H₄³⁺ as an irregular planar cluster, lowest π state: a lower bound from the local energy of a combination of Slater functions

An electron moves around these fixed nuclei, with positions (x, y, z) in bohr:
  1: charge 1 at (−3.5, 0.3, 0)
  2: charge 1 at (−0.6, −1.3, 0)
  3: charge 1 at (1.3, 1.8, 0)
  4: charge 1 at (2.8, −0.8, 0)
E is the lowest level that is odd in z. In atomic units, without the constant repulsion between the nuclei, H = −∇²/2 + V, where V is the sum over the nuclei of −(charge)/(distance from the nucleus). The lowest such state is χ = z times a positive function, as it has no nodes beyond those that its symmetry forces. Since ∇²χ = 0, ∇²(χf) = χΔf, where Δf = ∇²f + 2∇χ·∇f/χ.
A variational calculation with many Gaussians gives E ≈ −0.8696 (computed). The task is to prove a lower bound without a basis set.

Terms that are alike share a coefficient, and are written as sums:
  Σ is over all the nuclei
  Σ_A is over nucleus 1
  Σ_B is over nucleus 2
  Σ_C is over nucleus 3
  Σ_D is over nucleus 4
  Σ_K is over the pair (3, 4), 3.0 apart
  Σ_L is over the pair (1, 2), 3.3 apart
  Σ_M is over the pair (2, 4), 3.4 apart
  Σ_N is over the pair (2, 3), 3.6 apart
  Σ_T is over the triple (2, 3, 4)
Inside a sum, a, b and d are the electron's distances from the first, second and third nucleus. So |∇a| = 1 and Δa = 4/a, and c = ∇a·∇b is the cosine of the angle between the directions to the two nuclei. Also r² = x² + y² + z².

For a positive function P, which may have cusps but no kink across a surface, the local energy of φ = χP is
  W = Hφ/φ = V − ΔP/(2P).
For any state ψ of this symmetry, integration by parts gives ⟨ψ|H − W|ψ⟩ = ∫|∇ψ − ψ∇φ/φ|²/2 ≥ 0, so E ≥ inf W (Barta's inequality). If P is a linear combination of fixed functions, W ≥ a given bound is one linear constraint on the coefficients for each point, so the best bound comes from linear programs, and needs no integrals. Only a few constraints are active. Adding a multiple of f to P changes W at the rate ((V − W)f − Δf/2)/P. The sum of these rates, weighted by the active constraints' Lagrange multipliers, is the rate at which the best bound starts to change, so it gives the coefficient's sign. The exception is an f that outgrows P far away, as a negative coefficient would then make P negative. Limits are for ε → 0⁺. Where W diverges, the constraint is that its leading coefficient is not negative, and the rates are those of that coefficient. The rates use the printed coefficients. Multipliers and optimized values are only computed. The multipliers add up to 1, apart from those where W diverges, and negligible ones are left out. “Proved” means that P > 0 and W ≥ the bound were verified for all configurations by interval arithmetic on boxes, with 1/r as a coordinate far away, and with each pole bounded through its coefficient. Proved bounds are rounded down, and the gaps and their percentages come from the bounds and E as printed.

Far away, W tends to −k²/2 if P falls off as exp(−kr), so the bound can only approach E if k ≤ √(−2E) ≈ 1.32. Start with equal orbitals on all the nuclei, P = Σ(exp(−1.2a)). At a nucleus, W has a pole with coefficient 2.4/P minus the charge. For one nucleus of each kind:
  nucleus 1: P ≈ 1.022, coefficient 1.348
  nucleus 2: P ≈ 1.048, coefficient 1.290
  nucleus 3: P ≈ 1.042, coefficient 1.303
  nucleus 4: P ≈ 1.044, coefficient 1.299
No pole is negative, and E ≥ −1.27 is proved, which leaves a gap of 0.40 to the computed E. W is lowest at (0.9, −0.1, 0), 1.9 from nuclei 2 and 3, which is constraint (1).

Each new term comes from a scan of simple ones, with exponents and constants sized from the variational calculation. Every candidate in turn is added, with all the coefficients roughly optimized, and is set aside if that fails or makes them very large. One of the rest is picked by how close its bound comes to the computed E, with a penalty for a long formula. The other candidates shown are sampled afterwards, favouring those that gain, but leaving out any that beat it or nearly tie. Pairs of the candidates shown are tried too, though some may be skipped. A pair is kept only if it looks clearly better than those tried that include the term picked and have no tiny coefficient. The search also tries dropping a term that it added earlier. These tries are reported only when they are adopted.

Round 1. About 160 candidates are tried for a term βf, including these:
  f = Σ_N(exp(−0.6a − 0.6b)), Δf = Σ_N((−2.4/a − 2.4/b + 0.72(1 + c)) exp(−0.6a − 0.6b)).
  f = y exp(−1.2√(20 + r²))/(20 + r²), Δf = (−8.4y/((20 + r²)√(20 + r²)) − 14y/(20 + r²)² + 1.44r²y/(20 + r²)² + 6r²y/((20 + r²)²√(20 + r²)) + 8r²y/(20 + r²)³) exp(−1.2√(20 + r²)).
  f = Σ_N(exp(−1.2a − 0.6b)), Δf = Σ_N((−4.8/a − 2.4/b + 1.8 + 1.44c) exp(−1.2a − 0.6b)).
  f = y exp(−1.2√(5 + r²))/(5 + r²), Δf = (−8.4y/((5 + r²)√(5 + r²)) − 14y/(5 + r²)² + 1.44r²y/(5 + r²)² + 6r²y/((5 + r²)²√(5 + r²)) + 8r²y/(5 + r²)³) exp(−1.2√(5 + r²)).
With all the coefficients optimized again:
  f | rate at (1) | best β | bound
  Σ_N(exp(−0.6a − 0.6b)) | 0.23 | 4.6 | −1.05
  y exp(−1.2√(20 + r²))/(20 + r²) | −0.000049 | no gain (meaning under about 1% of what is left to gain)
  Σ_N(exp(−1.2a − 0.6b)) | 0.11 | 5.9 | −1.14
  y exp(−1.2√(5 + r²))/(5 + r²) | −0.0068 | no gain
Keep Σ_N(exp(−0.6a − 0.6b)), so that P = Σ(exp(−1.2a)) + β Σ_N(exp(−0.6a − 0.6b)).
With β = 4, E ≥ −1.053 is proved, which leaves a gap of 0.18.
At the optimum, the active constraint is:
  (1) (−1.76, 0.39, 0), 1.7 from nucleus 1: multiplier 1

Round 2. About 150 candidates are tried for a term γf, including these:
  f = x exp(−1.2√(20 + r²))/(20 + r²), Δf = (−8.4x/((20 + r²)√(20 + r²)) − 14x/(20 + r²)² + 1.44r²x/(20 + r²)² + 6r²x/((20 + r²)²√(20 + r²)) + 8r²x/(20 + r²)³) exp(−1.2√(20 + r²)).
  f = x² exp(−2√(5 + r²)), Δf = (2 + 4r²x²/(5 + r²) + 2r²x²/((5 + r²)√(5 + r²)) − 18x²/√(5 + r²)) exp(−2√(5 + r²)).
  f = Σ_N(b² exp(−1.2a)), Δf = Σ_N((10 − 4.8b²/a + 1.44b² − 4.8bc) exp(−1.2a)). It outgrows P far away, so γ ≥ 0.
  f = Σ_B(a² exp(−4a)), Δf = Σ_B((10 − 32a + 16a²) exp(−4a)).
  f = Σ_B(a exp(−4a)), Δf = Σ_B((4/a − 24 + 16a) exp(−4a)).
  f = Σ_N((a − b) exp(−1.2a)), Δf = Σ_N((4/a − 4/b − 7.2 + 4.8b/a + 1.44a − 1.44b + 2.4c) exp(−1.2a)).
  f = Σ_L(a² exp(−1.2b)), Δf = Σ_L((10 − 4.8a²/b + 1.44a² − 4.8ac) exp(−1.2b)). It outgrows P far away, so γ ≥ 0.
With all the coefficients optimized again:
  f | rate at (1) | best γ | bound
  x exp(−1.2√(20 + r²))/(20 + r²) | −0.00027 | −37 | −1.044
  x² exp(−2√(5 + r²)) | 0.035 | 10 | −0.996
  Σ_N(b² exp(−1.2a)) | −0.98 | no gain
  Σ_B(a² exp(−4a)) | −0.0057 | −5.3 | −1.032
  Σ_B(a exp(−4a)) | −0.0046 | −3.0 | −1.042
  Σ_N((a − b) exp(−1.2a)) | 0.16 | 0.12 | −1.033
  Σ_L(a² exp(−1.2b)) | −1.6 | no gain
Keep x² exp(−2√(5 + r²)), so that P = Σ(exp(−1.2a)) + β Σ_N(exp(−0.6a − 0.6b)) + γx² exp(−2√(5 + r²)).
With γ = 10 and β = 6, E ≥ −0.998 is proved, which leaves a gap of 0.13.
At the optimum, the active constraints are:
  (1) (1.3, −2.4, 0), 2.2 from nuclei 2 and 4: multiplier 0.81
  (2) (0, −0.6, 2.7), 2.9 from nucleus 2: multiplier 0.19

Round 3. So far k = 1.2. Try other values in P = Σ(exp(−ka)) + β Σ_N(exp(−0.5ka − 0.5kb)) + γx² exp(−2√(5 + r²)), optimizing the coefficients for each:
  k = 0.94: −1.041
  k = 1: −1.008
  k = 1.1: −0.981
  k = 1.2: −0.996
  k = 1.3: −1.039
Keep k = 1.1, so that P = Σ(exp(−1.1a)) + β Σ_N(exp(−0.55a − 0.55b)) + γx² exp(−2√(5 + r²)).
With γ = 17 and β = 6.3, E ≥ −0.982 is proved, which leaves a gap of 0.11.
At the optimum, the active constraints are:
  (1) (1.3, −2.1, 0), 2.0 from nucleus 4: multiplier 0.51
  (2) (0, −0.3, 2), 2.3 from nucleus 2: multiplier 0.28
  (3) (2.6, 0.5, 0), 1.3 from nucleus 4: multiplier 0.21

Round 4. About 150 candidates are tried for a term δf, including these:
  f = Σ_T(exp(−0.37a − 0.37b − 0.37d)).
  f = Σ_K(a exp(−1.1b)), Δf = Σ_K((4/a − 4.4a/b + 1.21a − 2.2c) exp(−1.1b)). It outgrows P far away, so δ ≥ 0.
  f = Σ_L(exp(−0.88a − 0.22b)), Δf = Σ_L((−3.52/a − 0.88/b + 0.0484(17 + 8c)) exp(−0.88a − 0.22b)).
  f = Σ_L(a² exp(−1.1b)), Δf = Σ_L((10 − 4.4a²/b + 1.21a² − 4.4ac) exp(−1.1b)). It outgrows P far away, so δ ≥ 0.
  f = Σ_A(a exp(−1.1a)), Δf = Σ_A((4/a − 6.6 + 1.21a) exp(−1.1a)). It outgrows P far away, so δ ≥ 0.
  f = Σ_M((b² − a²) exp(−2b)), Δf = Σ_M((8a²/b − 16b − 4a² + 8ac + 4b²) exp(−2b)).
With all the coefficients optimized again:
  f | rates at (1), (2), (3) | weighted sum | best δ | bound
  Σ_T(exp(−0.37a − 0.37b − 0.37d)) | 0.019, 0.0090, 0.023 | 0.017 | 1.8 | −0.957
  Σ_K(a exp(−1.1b)) | 0.092, −0.040, −0.41 | −0.050 | no gain
  Σ_L(exp(−0.88a − 0.22b)) | −0.0057, −0.0074, −0.0024 | −0.0055 | −0.35 | −0.979
  Σ_L(a² exp(−1.1b)) | 1.5, 0.18, −0.47 | 0.72 | 0.0034 | −0.980
  Σ_A(a exp(−1.1a)) | −0.015, −0.022, −0.0081 | −0.016 | no gain
  Σ_M((b² − a²) exp(−2b)) | 0.44, 0.0063, −0.29 | 0.17 | 0.019 | −0.979
Keep Σ_T(exp(−0.37a − 0.37b − 0.37d)), so that P = Σ(exp(−1.1a)) + β Σ_N(exp(−0.55a − 0.55b)) + γx² exp(−2√(5 + r²)) + δ Σ_T(exp(−0.37a − 0.37b − 0.37d)).
With δ = 2, γ = 17 and β = 7, E ≥ −0.958 is proved, which leaves a gap of 0.088.
At the optimum, the active constraints are:
  (1) (−0.1, −0.4, 2.2), 2.4 from nucleus 2: multiplier 0.44
  (2) (−2.6, −1.2, 0), 1.7 from nucleus 1: multiplier 0.44
  (3) (1.3, −2.3, 0), 2.1 from nuclei 2 and 4: multiplier 0.12

Round 5. About 150 candidates are tried for a term ηf, including these:
  f = Σ_N(exp(−a − b)), Δf = Σ_N((−4/a − 4/b + 2 + 2c) exp(−a − b)).
  f = Σ_D(a exp(−2a)), Δf = Σ_D((4/a − 12 + 4a) exp(−2a)).
  f = Σ_L((a − b)² exp(−0.55a − 0.55b)), Δf = Σ_L((8(a − b)/a − 2.2(a − b)²/a − 8(a − b)/b − 2.2(a − b)²/b + 4(1 − c) + 0.605(1 + c)(a − b)²) exp(−0.55a − 0.55b)).
  f = Σ_L(exp(−0.22a − 0.88b)), Δf = Σ_L((−0.88/a − 3.52/b + 0.0484(17 + 8c)) exp(−0.22a − 0.88b)).
  f = Σ_L(exp(−0.55a − 0.55b)), Δf = Σ_L((−2.2/a − 2.2/b + 0.605(1 + c)) exp(−0.55a − 0.55b)).
With all the coefficients optimized again:
  f | rates at (1), (2), (3) | weighted sum | best η | bound
  Σ_N(exp(−a − b)) | −0.00072, −0.0016, −0.0016 | −0.0012 | −4.3 | −0.953
  Σ_D(a exp(−2a)) | −0.0040, −0.00030, −0.0014 | −0.0021 | no gain
  Σ_L((a − b)² exp(−0.55a − 0.55b)) | 0.015, −0.73, 0.012 | −0.31 | −0.078 | −0.938
  Σ_L(exp(−0.22a − 0.88b)) | 0.0043, 0.073, −0.0095 | 0.033 | 1.2 | −0.938
  Σ_L(exp(−0.55a − 0.55b)) | −0.0015, 0.13, −0.0084 | 0.056 | 1.4 | −0.934
Keep Σ_L(exp(−0.55a − 0.55b)), so that P = Σ(exp(−1.1a)) + β Σ_N(exp(−0.55a − 0.55b)) + γx² exp(−2√(5 + r²)) + δ Σ_T(exp(−0.37a − 0.37b − 0.37d)) + η Σ_L(exp(−0.55a − 0.55b)).
With η = 1, δ = 7, γ = 20 and β = 9.7, E ≥ −0.936 is proved, which leaves a gap of 0.066.
At the optimum, the active constraints are:
  (1) (−2, 2.7, 0), 2.8 from nucleus 1: multiplier 0.47
  (2) (0.8, −2.8, 0), 2.1 from nucleus 2: multiplier 0.26
  (3) (−0.2, −1.1, 2.2), 2.2 from nucleus 2: multiplier 0.25
  (4) (2.9, 0.4, 0), 1.2 from nucleus 4: multiplier 0.02

Round 6. About 150 candidates are tried for a term ζf, including these:
  f = y exp(−1.1√(20 + r²))/(20 + r²), Δf = (−7.7y/((20 + r²)√(20 + r²)) − 14y/(20 + r²)² + 1.21r²y/(20 + r²)² + 5.5r²y/((20 + r²)²√(20 + r²)) + 8r²y/(20 + r²)³) exp(−1.1√(20 + r²)).
  f = x exp(−1.1√(5 + r²))/(5 + r²), Δf = (−7.7x/((5 + r²)√(5 + r²)) − 14x/(5 + r²)² + 1.21r²x/(5 + r²)² + 5.5r²x/((5 + r²)²√(5 + r²)) + 8r²x/(5 + r²)³) exp(−1.1√(5 + r²)).
  f = exp(−1.1√(5 + r²)), Δf = (1.21r²/(5 + r²) + 1.1r²/((5 + r²)√(5 + r²)) − 5.5/√(5 + r²)) exp(−1.1√(5 + r²)).
  f = x exp(−1.1√(20 + r²))/(20 + r²), Δf = (−7.7x/((20 + r²)√(20 + r²)) − 14x/(20 + r²)² + 1.21r²x/(20 + r²)² + 5.5r²x/((20 + r²)²√(20 + r²)) + 8r²x/(20 + r²)³) exp(−1.1√(20 + r²)).
With all the coefficients optimized again:
  f | rates at (1), (2), (3), (4) | weighted sum | best ζ | bound
  y exp(−1.1√(20 + r²))/(20 + r²) | 0.00021, −0.00012, −0.00010, −0.0000057 | 0.000042 | no gain
  x exp(−1.1√(5 + r²))/(5 + r²) | −0.00095, 0.00036, −0.00038, −0.00072 | −0.00046 | −34 | −0.927
  exp(−1.1√(5 + r²)) | 0.0020, −0.0010, 0.0052, −0.0067 | 0.0018 | 7.5 | −0.926
  x exp(−1.1√(20 + r²))/(20 + r²) | −0.00015, 0.000035, −0.000019, −0.000041 | −0.000067 | −440 | −0.920
Keep x exp(−1.1√(20 + r²))/(20 + r²), so that P = Σ(exp(−1.1a)) + β Σ_N(exp(−0.55a − 0.55b)) + γx² exp(−2√(5 + r²)) + δ Σ_T(exp(−0.37a − 0.37b − 0.37d)) + η Σ_L(exp(−0.55a − 0.55b)) + ζx exp(−1.1√(20 + r²))/(20 + r²).
With ζ = −400, η = 1.2, δ = 13, γ = 9 and β = 4.8, E ≥ −0.921 is proved, which leaves a gap of 0.051.
At the optimum, the active constraints are:
  (1) (0.9, −3.1, 0), 2.3 from nucleus 2: multiplier 0.61
  (2) (−0.8, 2.2, 0), 2.1 from nucleus 3: multiplier 0.32
  (3) (−2.2, 0.3, 0), 1.3 from nucleus 1: multiplier 0.07

Round 7. About 150 candidates are tried for a term κf, including these:
  f = Σ_M(exp(−1.1b)/(10 + a)), Δf = Σ_M((−4.4/(b(10 + a)) + 1.21/(10 + a) − 4/(a(10 + a)²) + 2.2c/(10 + a)² + 2/(10 + a)³) exp(−1.1b)).
  f = y² exp(−2√(5 + r²)), Δf = (2 + 4r²y²/(5 + r²) + 2r²y²/((5 + r²)√(5 + r²)) − 18y²/√(5 + r²)) exp(−2√(5 + r²)).
  f = Σ_M((a + b) exp(−0.55a − 0.55b)), Δf = Σ_M((4/a − 2.2(a + b)/a + 4/b − 2.2(a + b)/b − 2.2(1 + c) + 0.605(1 + c)(a + b)) exp(−0.55a − 0.55b)). It outgrows P far away, so κ ≥ 0.
  f = Σ_C(exp(−1.1a)), Δf = Σ_C((1.21 − 4.4/a) exp(−1.1a)).
  f = Σ_L((b − a) exp(−1.1b)), Δf = Σ_L((−4/a + 4/b − 4.4(b − a)/b + 2.2(c − 1) + 1.21(b − a)) exp(−1.1b)).
With all the coefficients optimized again:
  f | rates at (1), (2), (3) | weighted sum | best κ | bound
  Σ_M(exp(−1.1b)/(10 + a)) | −0.00029, −0.00029, −0.00025 | −0.00029 | −6.9 | −0.919
  y² exp(−2√(5 + r²)) | 0.0033, 0.010, −0.0015 | 0.0051 | 17 | −0.909
  Σ_M((a + b) exp(−0.55a − 0.55b)) | 0.12, −0.025, −0.058 | 0.061 | 0.44 | −0.910
  Σ_C(exp(−1.1a)) | −0.00347, 0.00976, −0.0106 | 0.00026 | no gain
  Σ_L((b − a) exp(−1.1b)) | −0.13, 0.014, 0.16 | −0.064 | −0.26 | −0.916
Keep y² exp(−2√(5 + r²)), so that P = Σ(exp(−1.1a)) + β Σ_N(exp(−0.55a − 0.55b)) + γx² exp(−2√(5 + r²)) + δ Σ_T(exp(−0.37a − 0.37b − 0.37d)) + η Σ_L(exp(−0.55a − 0.55b)) + ζx exp(−1.1√(20 + r²))/(20 + r²) + κy² exp(−2√(5 + r²)).
With κ = 20, ζ = −1000, η = 11, δ = 36, γ = −0.8 and β = 11.5, E ≥ −0.91 is proved, which leaves a gap of 0.040.
At the optimum, the active constraints are:
  (1) (1.4, −3.5, 0), 3.0 from nuclei 2 and 4: multiplier 0.38
  (2) (−0.3, 0, 2.1), 2.5 from nucleus 2: multiplier 0.22
  (3) (−2, 1.4, 0), 1.9 from nucleus 1: multiplier 0.18
  (4) (0.2, −0.1, 2.5), 2.9 from nucleus 2: multiplier 0.15
  (5) (0.9, 3.4, 0), 1.6 from nucleus 3: multiplier 0.07

Round 8. The term x² exp(−2√(5 + r²)) now adds little, as the others alone can reach −0.909.
Drop it, so that P = Σ(exp(−1.1a)) + β Σ_N(exp(−0.55a − 0.55b)) + δ Σ_T(exp(−0.37a − 0.37b − 0.37d)) + η Σ_L(exp(−0.55a − 0.55b)) + ζx exp(−1.1√(20 + r²))/(20 + r²) + κy² exp(−2√(5 + r²)).
With κ = 20, ζ = −1000, η = 11, δ = 36 and β = 12, E ≥ −0.91 is proved, which leaves a gap of 0.040.
At the optimum, the active constraints are:
  (1) (1.4, −3.5, 0), 3.0 from nuclei 2 and 4: multiplier 0.41
  (2) (−0.5, 0.1, 1.9), 2.4 from nucleus 2: multiplier 0.22
  (3) (−2, 1.4, 0), 1.9 from nucleus 1: multiplier 0.17
  (4) (0.3, −0.1, 2.6), 3.0 from nucleus 2: multiplier 0.13
  (5) (0.9, 3.4, 0), 1.6 from nucleus 3: multiplier 0.07

Round 9. About 150 candidates are tried for a term γf, including these:
  f = exp(−2√(5 + r²)), Δf = (4r²/(5 + r²) + 2r²/((5 + r²)√(5 + r²)) − 10/√(5 + r²)) exp(−2√(5 + r²)).
  f = exp(−1.1√(5 + r²)).
  f = Σ_L(exp(−1.1b)/(3 + a)), Δf = Σ_L((−4.4/(b(3 + a)) + 1.21/(3 + a) − 4/(a(3 + a)²) + 2.2c/(3 + a)² + 2/(3 + a)³) exp(−1.1b)).
  f = x exp(−1.1√(5 + r²))/(5 + r²).
  f = y² exp(−1.1√(20 + r²))/(20 + r²), Δf = (2/(20 + r²) − 9.9y²/((20 + r²)√(20 + r²)) − 18y²/(20 + r²)² + 1.21r²y²/(20 + r²)² + 5.5r²y²/((20 + r²)²√(20 + r²)) + 8r²y²/(20 + r²)³) exp(−1.1√(20 + r²)).
  f = y² exp(−1.1√(5 + r²))/(5 + r²), Δf = (2/(5 + r²) − 9.9y²/((5 + r²)√(5 + r²)) − 18y²/(5 + r²)² + 1.21r²y²/(5 + r²)² + 5.5r²y²/((5 + r²)²√(5 + r²)) + 8r²y²/(5 + r²)³) exp(−1.1√(5 + r²)).
With all the coefficients optimized again:
  f | rates at (1), (2), (3), (4), (5) | weighted sum | best γ | bound
  exp(−2√(5 + r²)) | −0.00012, 0.00031, −0.00012, −0.000058, −0.00015 | −0.000019 | no gain
  exp(−1.1√(5 + r²)) | −0.00019, 0.0033, −0.00046, 0.0023, −0.0016 | 0.00076 | 8.5 | −0.900
  Σ_L(exp(−1.1b)/(3 + a)) | −0.00034, −0.00027, −0.00064, −0.00048, −0.00025 | −0.00039 | no gain
  x exp(−1.1√(5 + r²))/(5 + r²) | 0.000053, −0.00076, −0.00085, 0.00019, −0.000020 | −0.00027 | −12 | −0.908
  y² exp(−1.1√(20 + r²))/(20 + r²) | 0.00031, −0.000082, 0.0000081, −0.000085, 0.00018 | 0.00011 | 9.5 | −0.908
  y² exp(−1.1√(5 + r²))/(5 + r²) | 0.0022, −0.0018, 0.00084, −0.0013, 0.0015 | 0.00058 | 1.9 | −0.908
Keep exp(−1.1√(5 + r²)), so that P = Σ(exp(−1.1a)) + β Σ_N(exp(−0.55a − 0.55b)) + δ Σ_T(exp(−0.37a − 0.37b − 0.37d)) + η Σ_L(exp(−0.55a − 0.55b)) + ζx exp(−1.1√(20 + r²))/(20 + r²) + κy² exp(−2√(5 + r²)) + γ exp(−1.1√(5 + r²)).
With γ = 8, κ = 12, ζ = −300, η = 6, δ = 16.7 and β = 1, E ≥ −0.901 is proved, which leaves a gap of 0.031.

In all, P = Σ(exp(−1.1a)) + Σ_N(exp(−0.55a − 0.55b)) + 16.7 Σ_T(exp(−0.37a − 0.37b − 0.37d)) + 6 Σ_L(exp(−0.55a − 0.55b)) − 300x exp(−1.1√(20 + r²))/(20 + r²) + 12y² exp(−2√(5 + r²)) + 8 exp(−1.1√(5 + r²))
gives E ≥ −0.901. The gap is 3.6% of the binding energy, −E.